Certifying the spin gap of two tetrahedra that share a corner in the Hubbard model

The seven sites have one orbital each, and the 12 bonds are 1–2–3–4, 5–6–7, 1–3, 1–4, 1–5, 1–6, 1–7, 2–4 and 5–7. The Hamiltonian is H = −t Σ hᵢⱼ + Σ εᵢnᵢ + U Σ nᵢ↑nᵢ↓, where hᵢⱼ = Σσ (c†ᵢσ cⱼσ + h.c.) hops along a bond. Here t = 1 and U = 4, so energies are in units of t. The site energy εᵢ is −3 on sites 2, 3, 4, 5, 6 and 7, and 0 elsewhere.

For five electrons in this finite lattice model, E(S) is the lowest energy with total spin S. Which spin lies lowest, and by how much?

Bounds are rounded outwards (lower ones down, upper ones up, after a tiny safety margin that can shift even round values). Gaps and percentages come from the rounded numbers.

The one-electron levels are −6, −5, −2 (four times) and 1, so five free electrons leave an open shell, with one in the four orbitals at −2.

S | multiplets | free electrons | E(S) ≤ (numerical eigenvector)
1/2 | 490 | −24.00 | −21.522
3/2 | 224 | −21.00 | −19.814
5/2 | 21 | −17.00 | −16.999

The trial states suggest Δ = E(3/2) − E(1/2) ≈ 1.708, but a positive lower bound on Δ needs a lower bound on E(3/2) above −21.522. We minimize ⟨H⟩ over moments for which ⟨A†B⟩ is a positive semidefinite matrix, and verify the dual solution in interval arithmetic. The sector enters as ⟨A†Z⟩ = 0 for Z = Σnᵢ − 5 and the total Sᶻ − S and S⁺, which annihilate a multiplet's top state. Operators that lead to an impossible sector are set to annihilate the state. Moments are averaged over the 72 permutations of the sites that preserve H. Rung 0 draws A and B from 1, cᵢσ, nᵢ, nᵢ↑nᵢ↓, cᵢ↑cᵢ↓ and the spins Sᵢ, and each later rung adds a family, all together with adjoints, spin-rotated images and i ↔ j.

rung | added | moments | seconds | E(1/2) ≥ | E(3/2) ≥ | Δ ≥ | Δ ≤
0 | – | 39 and 39 | 0.1 | −24.001 | −21.001 | 0.521 | 4.187
1 | nᵢ↓cᵢ↑ on the 7 sites | 53 and 53 | 0.1 | −22.043 | −20.177 | 1.345 | 2.229
2 | Sᶻᵢcⱼ↑ + S⁻ᵢcⱼ↓ on the 12 bonds | 113 and 113 | 0.4 | −21.665 | −19.890 | 1.632 | 1.851
3 | Sᶻᵢcₖ↑ + S⁻ᵢcₖ↓ on the 9 pairs i, k two bonds apart | 154 and 154 | 0.6 | −21.664 | −19.880 | 1.642 | 1.850
4 | c†c and cc on all 21 pairs (the D, Q and G conditions) | 202 and 202 | 1.3 | −21.595 | −19.815 | 1.707 | 1.781
5 | c†ⱼ↓cᵢ↑cᵢ↓ on the 12 bonds | 263 and 263 | 1.8 | −21.575 | −19.815 | 1.707 | 1.761
6 | nᵢcⱼ↑ on the 12 bonds | 342 and 342 | 3.1 | −21.548 | −19.815 | 1.707 | 1.734

Rung 0 is the first to prove Δ > 0, and the last bracket is 1.6% as wide as the expected gap. For the other spins, a certified diagonalization gives E(5/2) ≥ −17.001. So the ground state is a doublet, and these bounds put every other spin at least 1.707 higher. Here the sectors are small enough for verified Cholesky factorizations of H − E. With the numerical eigenvectors they give −21.5225 ≤ E(1/2) ≤ −21.5224 and −19.8146 ≤ E(3/2) ≤ −19.8145, so 1.7078 ≤ Δ ≤ 1.7080. The differences of each rung's two lower bounds, 1.866, 1.775, 1.784, 1.780, 1.760 and 1.733 from rung 1 on, are only estimates. At rung 6, a rotation-invariant mixture with only ⟨S²⟩ ≥ 15/4 has 160 moments and gives E(3/2) ≥ −20.300, a loss of 0.485. Keeping Sᶻ = 3/2 but dropping the condition on S⁺ gives −19.815, with no loss at these digits.

Some uncertified moments at rung 6, beside the symmetry-averaged trial states', are:

moment | S = 1/2, optimum | S = 1/2, trial | S = 3/2, optimum | S = 3/2, trial
⟨Sᶻ₁⟩ | −0.006 | −0.006 | 0.010 | 0.010
⟨Sᶻ₂⟩ | 0.084 | 0.084 | 0.248 | 0.248
⟨h₁₂⟩ | 0.578 | 0.576 | 0.499 | 0.499
⟨h₂₃⟩ | 0.925 | 0.929 | 0.544 | 0.544
electrons per orbital at −6.000 | 1.896 | 1.894 | 1.677 | 1.677
electrons per orbital at −5.000 | 1.828 | 1.837 | 1.252 | 1.252
electrons per orbital at −2.000 | 0.317 | 0.315 | 0.517 | 0.517
electrons per orbital at 1.000 | 0.008 | 0.008 | 0.005 | 0.005

For other values of U the first rungs give these lower bounds on Δ.

U | E(1/2) ≤ | E(3/2) ≤ | difference | rung 1 | rung 2 | rung 3 | rung 4 | rung 5 | rung 6
−8 | −35.260 | −28.191 | 7.069 | 6.861 | 6.987 | 7.003 | 7.068 | 7.068 | 7.068
−2 | −26.113 | −22.508 | 3.605 | 3.512 | 3.542 | 3.556 | 3.604 | 3.604 | 3.604
1 | −23.173 | −20.534 | 2.639 | 2.564 | 2.608 | 2.614 | 2.638 | 2.638 | 2.638
2 | −22.496 | −20.221 | 2.275 | 2.087 | 2.216 | 2.228 | 2.274 | 2.274 | 2.274
8 | −20.479 | −19.369 | 1.110 | 0.567 | 1.017 | 1.022 | 1.109 | 1.109 | 1.109
16 | −19.667 | −18.982 | 0.685 | 0.086 | 0.570 | 0.573 | 0.684 | 0.684 | 0.684